Critical couplings of the finite-range well (1 − 2r)²/r in two dimensions, from Birman–Schwinger traces

In the continuum in two dimensions, H = −∇² − g v(r) (ħ = 1, mass ½), with v(r) = (1 − 2r)²/r for r < 1 and v = 0 beyond. Bound states with |m| = 1 appear at couplings g₁ < g₂ < …. Bound the first two from the sums Tₙ = Σⱼ gⱼ⁻ⁿ, then repeat for |m| = 2 and for |m| = 3.

Bounds are rounded outwards (lower ones down, upper ones up). Percentages come from the printed numbers.

At zero energy the radial function is r f, with f″ + 3f′/r = −g v f and f(0) = 1. It joins 1/r at r = 1 when the Jost function D(g) = f(1) + f′(1)/2 vanishes. In f = Σ(−g)ⁿfₙ, with f₀ = 1, the step from v fₙ to fₙ₊₁ turns r^p into r^(p+2)/((p + 2)(p + 4)). With D = Σ(−g)ⁿdₙ, so that dₙ₊₁ = ∫₀¹ r v fₙ dr/2:

v f₀ = 1/r − 4 + 4r
f₁ = r/3 − r²/2 + 4r³/15
d₁ = 1/2 − 1 + 2/3 = 1/6 ≈ 0.1666667
v f₁ = 1/3 − 11r/6 + 18r²/5 − 46r³/15 + 16r⁴/15
f₂ = r²/24 − 11r³/90 + 3r⁴/20 − 46r⁵/525 + r⁶/45
d₂ = 1/12 − 11/36 + 9/20 − 23/75 + 4/45 = 1/100 = 0.01
v f₂ = r/24 − 13r²/45 + 29r³/36 − 1853r⁴/1575 + 1532r⁵/1575 − 692r⁶/1575 + 4r⁷/45
f₃ = r³/360 − 13r⁴/1080 + 29r⁵/1260 − 1853r⁶/75600 + 1532r⁷/99225 − 173r⁸/31500 + 4r⁹/4455
d₃ = 1/144 − 13/360 + 29/360 − 1853/18900 + 766/11025 − 173/6300 + 2/405 = 481/1587600 ≈ 0.0003029730
d₄ ≈ 5.518642×10⁻⁶, d₅ ≈ 6.713965×10⁻⁸, d₆ ≈ 5.846638×10⁻¹⁰

Decimals are shown rounded, and later steps use unrounded values. D is the determinant Π(1 − g/gⱼ) of a positive kernel, so T₁ = d₁, T₂ = d₁T₁ − 2d₂, and so on by Newton's identities:

T₂ = 1/36 − 1/50 = 7/900 ≈ 0.007777778
T₃ = 7/5400 − 1/600 + 481/529200 = 19/35280 ≈ 0.0005385488
T₄ = 19/211680 − 7/90000 + 481/9525600 − 238529/10805602500 = 249463/6174630000 ≈ 0.00004040129
T₅ ≈ 3.120442×10⁻⁶, T₆ ≈ 2.439857×10⁻⁷

Positivity means Tₙ^(−1/n) < g₁ < Tₙ₋₁/Tₙ. By Bonferroni's inequalities, the first zero of D cut off at order n is a lower bound for odd n and an upper one for even n. A validated node count gives 12.66667 < g₁ < 12.66668, and brackets give each printed bound's relative error, from the middle of that interval.

n | Tₙ^(−1/n) | Tₙ₋₁/Tₙ | zero at order n
1 | 6.0 (53%) | none | 6.0 (53%)
2 | 11.3 (11%) | 21.5 (70%) | none
3 | 12.29 (3.0%) | 14.5 (14%) | 10.5 (17%)
4 | 12.54 (1.0%) | 13.33 (5.2%) | none
5 | 12.622 (0.35%) | 12.95 (2.2%) | 12.570 (0.76%)
6 | 12.650 (0.13%) | 12.79 (0.97%) | 12.6754 (0.069%)

Four traces also define a 2×2 Ritz problem, (T₁ − gT₂)(T₃ − gT₄) = (T₂ − gT₃)², or g² − 105.1695g + 1209.395 = 0. Its roots G₁ ≈ 13.1416 and G₂ ≈ 92.028 give g₁ ≤ 13.15, 1.4 times closer than T₃/T₄, and g₂ ≤ 92.1. Taking G₂⁻⁴ ≈ 1.39×10⁻⁸ out of T₄ raises that trace's bound from 12.5429 to g₁ ≥ 12.5440, which removes 0.89% of its error. Taking G₁⁻² ≈ 0.0057903 out of T₂ gives g₂ ≥ 22.4, which is 21% below the node count's g₂ ≈ 28.511.

For |m| = 2, the divisor is (p + 2)(p + 6) and D = f(1) + f′(1)/4:
v f₀ = 1/r − 4 + 4r
f₁ = r/5 − r²/3 + 4r³/21
d₁ = 1/4 − 1/2 + 1/3 = 1/12 ≈ 0.08333333
v f₁ = 1/5 − 17r/15 + 244r²/105 − 44r³/21 + 16r⁴/21
f₂ = r²/60 − 17r³/315 + 61r⁴/840 − 44r⁵/945 + 4r⁶/315
d₂ = 1/40 − 17/180 + 61/420 − 11/105 + 2/63 = 1/360 ≈ 0.002777778
v f₂ = r/60 − 38r²/315 + 179r³/504 − 209r⁴/378 + 185r⁵/378 − 32r⁶/135 + 16r⁷/315
f₃ = r³/1260 − 19r⁴/5040 + 179r⁵/22680 − 209r⁶/22680 + 185r⁷/29106 − r⁸/405 + 16r⁹/36855
d₃ = 1/720 − 19/2520 + 179/10080 − 209/9072 + 185/10584 − 1/135 + 4/2835 = 11/211680 ≈ 0.00005196523
v f₃ = r²/1260 − r³/144 + 593r⁴/22680 − 181r⁵/3240 + 32651r⁶/436590 − 28271r⁷/436590 + 20282r⁸/567567 − 428r⁹/36855 + 64r¹⁰/36855
f₄ = r⁴/40320 − r⁵/6480 + 593r⁶/1360800 − 181r⁷/249480 + 32651r⁸/41912640 − 28271r⁹/51081030 + 10141r¹⁰/39729690 − 428r¹¹/6081075 + r¹²/110565
d₄ = 47/74299680 ≈ 6.325734×10⁻⁷
T₂ = 1/144 − 1/180 = 1/720 ≈ 0.001388889
T₃ = 1/8640 − 1/4320 + 11/70560 = 17/423360 ≈ 0.00004015495
T₄ = 17/5080320 − 1/259200 + 11/2540160 − 47/18574920 = 547/424569600 ≈ 1.288364×10⁻⁶
Then g² − (1352400/4639)g + 37149840/4639 = 0, so 29.68 ≤ g₁ ≤ 30.71 and, from T₃, 56.2 ≤ g₂ ≤ 261.

For |m| = 3, the divisor is (p + 2)(p + 8) and D = f(1) + f′(1)/6:
v f₀ = 1/r − 4 + 4r
f₁ = r/7 − r²/4 + 4r³/27
d₁ = 1/6 − 1/3 + 2/9 = 1/18 ≈ 0.05555556
v f₁ = 1/7 − 23r/28 + 325r²/189 − 43r³/27 + 16r⁴/27
f₂ = r²/112 − 23r³/756 + 65r⁴/1512 − 43r⁵/1485 + 2r⁶/243
d₂ = 1/84 − 23/504 + 325/4536 − 43/810 + 4/243 = 11/8505 ≈ 0.001293357
v f₂ = r/112 − 25r²/378 + 101r³/504 − 6707r⁴/20790 + 55387r⁵/187110 − 1988r⁶/13365 + 8r⁷/243
f₃ = r³/3024 − 5r⁴/3024 + 101r⁵/27720 − 6707r⁶/1496880 + 55387r⁷/17027010 − 71r⁸/53460 + 8r⁹/32805
d₃ = 9953/565820640 ≈ 0.00001759038
d₄ ≈ 1.609075×10⁻⁷
T₂ = 1/324 − 22/8505 = 17/34020 ≈ 0.0004997061
T₃ = 17/612360 − 11/153090 + 9953/188606880 = 1637/188606880 ≈ 8.679429×10⁻⁶
T₄ ≈ 4.821905×10⁻⁷ − 6.462982×10⁻⁷ + 9.772433×10⁻⁷ − 6.436301×10⁻⁷ ≈ 1.695055×10⁻⁷
Then g² − 542.1099g + 24810.40 = 0, so 49.28 ≤ g₁ ≤ 50.5 and, from T₃, 103 ≤ g₂ ≤ 492.

In these two cases node counts give g₁ ≈ 29.850 and 49.439, and g₂ ≈ 78.880 and 157.90, so g₂/g₁ goes from 2.25 to 2.64 and 3.19. Bargmann's 1/T₁ now falls short of g₁ by 60% and 64%, and T₂^(−1/2) by 10% and 9.5%. These intervals don't order the second |m| = 1 level and the first |m| = 3 level, which the node count puts at g ≈ 28.511 and 49.439.